Two qubits with antisymmetric exchange, and one mode with longitudinal coupling

With Pauli matrices X, Y, Z and an untruncated oscillator a, in units of a's quantum,
H = −0.25(X₁Z₂ − Z₁X₂) + a†a + 0.4(Z₁ + Z₂)(a + a†).
Bound the ground energy E from below, by sums of squares and by constraints on the ground state's moments.

Bounds are rounded outwards (lower ones down, upper ones up). Gaps and percentages come from the printed numbers, unless stated otherwise.

H is real and commutes with Y₁Y₂(−1)^(a†a). A Ritz state with up to 10 quanta gives E ≤ −0.82494423, which is S ≈ 0.325 below the uncoupled level at −0.500. Dropping the square A†A with A = 0.4(Z₁ + Z₂) + a leaves −0.32 − 0.25(X₁Z₂ − Z₁X₂) − 0.32Z₁Z₂, so E ≥ −0.9137, a gap of 0.27 S.

Any other squares A†A may be dropped too, if what remains acts on the qubits alone. Letting A combine a, a† and qubit operators of the same symmetry gives −0.8369, closing 87% of that gap. Further terms in A, the best pair first, with the runners-up in brackets:
Z₁Z₂a and Z₁Z₂a†: −0.8262, 99% closed (in their place, the pair with X₁Z₂a would reach about −0.8298 and that with Z₁X₂a −0.8298).
X₁X₂a and X₁X₂a†: −0.82532, 99.6% closed (in their place, the pair with Y₁Y₂a would reach about −0.82532 and that with iY₁a −0.82581).

Allowing every A that is linear in the oscillator is the same as minimizing ⟨H⟩ over moments of degree 2 with all ⟨A†A⟩ ≥ 0, and gives −0.82508. An eigenstate also has ⟨[H, O]⟩ = 0, which that optimum violates. Of the most violated cases, these four gain most, with shares from unrounded bounds:
[H, Z₁a] = −0.4 − 0.4Z₁Z₂ − Z₁a + 0.5iY₁Z₂a has the mean 7.9e-4. Imposed alone, it closes under 1% of what is left.
[H, Z₂a] = −0.4 − 0.4Z₁Z₂ − Z₂a − 0.5iZ₁Y₂a has the mean 7.9e-4. Imposed alone, it closes under 1% of what is left.
[H, Z₁Z₂a²] = −0.8(Z₁a + Z₂a) + 0.5i(Y₁a² − Y₂a²) − 2Z₁Z₂a² has the mean −0.0013. Imposed alone, it closes under 1% of what is left.
[H, iX₁Y₂a] = 0.4(X₁X₂ − Y₁Y₂) − 0.5X₂a − iX₁Y₂a + 0.8(X₁X₂a² + X₁X₂a†a − Y₁Y₂a² − Y₁Y₂a†a) has the mean −8.0e-4. Imposed alone, it closes under 1% of what is left.
A ground state has ⟨O†[H, O]⟩ ≥ 0 as well, since O cannot lower its energy. One case limits the fourth moment:
O = a²: ⟨0.8(Z₁a†²a + Z₂a†²a) + 2a†²a²⟩ ≤ 0.

In the table O runs over the products whose commutator fits the degree, and ⟨Oᵢ†[H, Oⱼ]⟩ is a positive matrix.
constraints | moments | lower bound | gap/S | time
degree 2: squares | 27 | −0.82508 | 4.2e-4 | 20 ms
and [H, O] | 27 | −0.82505 | 3.3e-4 | 20 ms
and O†[H, O] | 27 | −0.82505 | 3.3e-4 | 30 ms
degree 4: squares alone | 65 | −0.82508 | 4.2e-4 | 40 ms
and O†[H, O] for O = a² | 65 | −0.8249491 | 1.5e-5 | 30 ms
and [H, O] | 65 | −0.8249471 | 8.8e-6 | 30 ms
and O†[H, O] | 65 | −0.82494431* | 2.5e-7 | 0.1 s
*Proved, but the solver was too inaccurate to tell whether these constraints give more.
Squares of degree 4 alone gain nothing, as their quartic terms cannot cancel. The solver's residuals are bounded with the ground state's ‖aᵏψ‖ ≤ 0.8ᵏ, which follows from taking those powers for O. Maximizing ⟨H⟩ under the last row's constraints gives E ≤ −0.8249441 with no trial state.

With ⟨H⟩ held below the Ritz bound, the sixth row encloses these moments of the equal mixture of ground states:
moment | first row's optimum (uncertified) | proved
⟨X₁Z₂⟩ | 0.646 | [0.6463, 0.6464]
⟨Z₁X₂⟩ | −0.646 | [−0.6464, −0.6463]
⟨Z₁a⟩ | −0.557 | [−0.5562, −0.5561]
⟨Z₂a⟩ | −0.557 | [−0.5562, −0.5561]
⟨a²⟩ | 0.445 | [0.4449, 0.4450]
⟨a†a⟩ | 0.389 | [0.3880, 0.3881]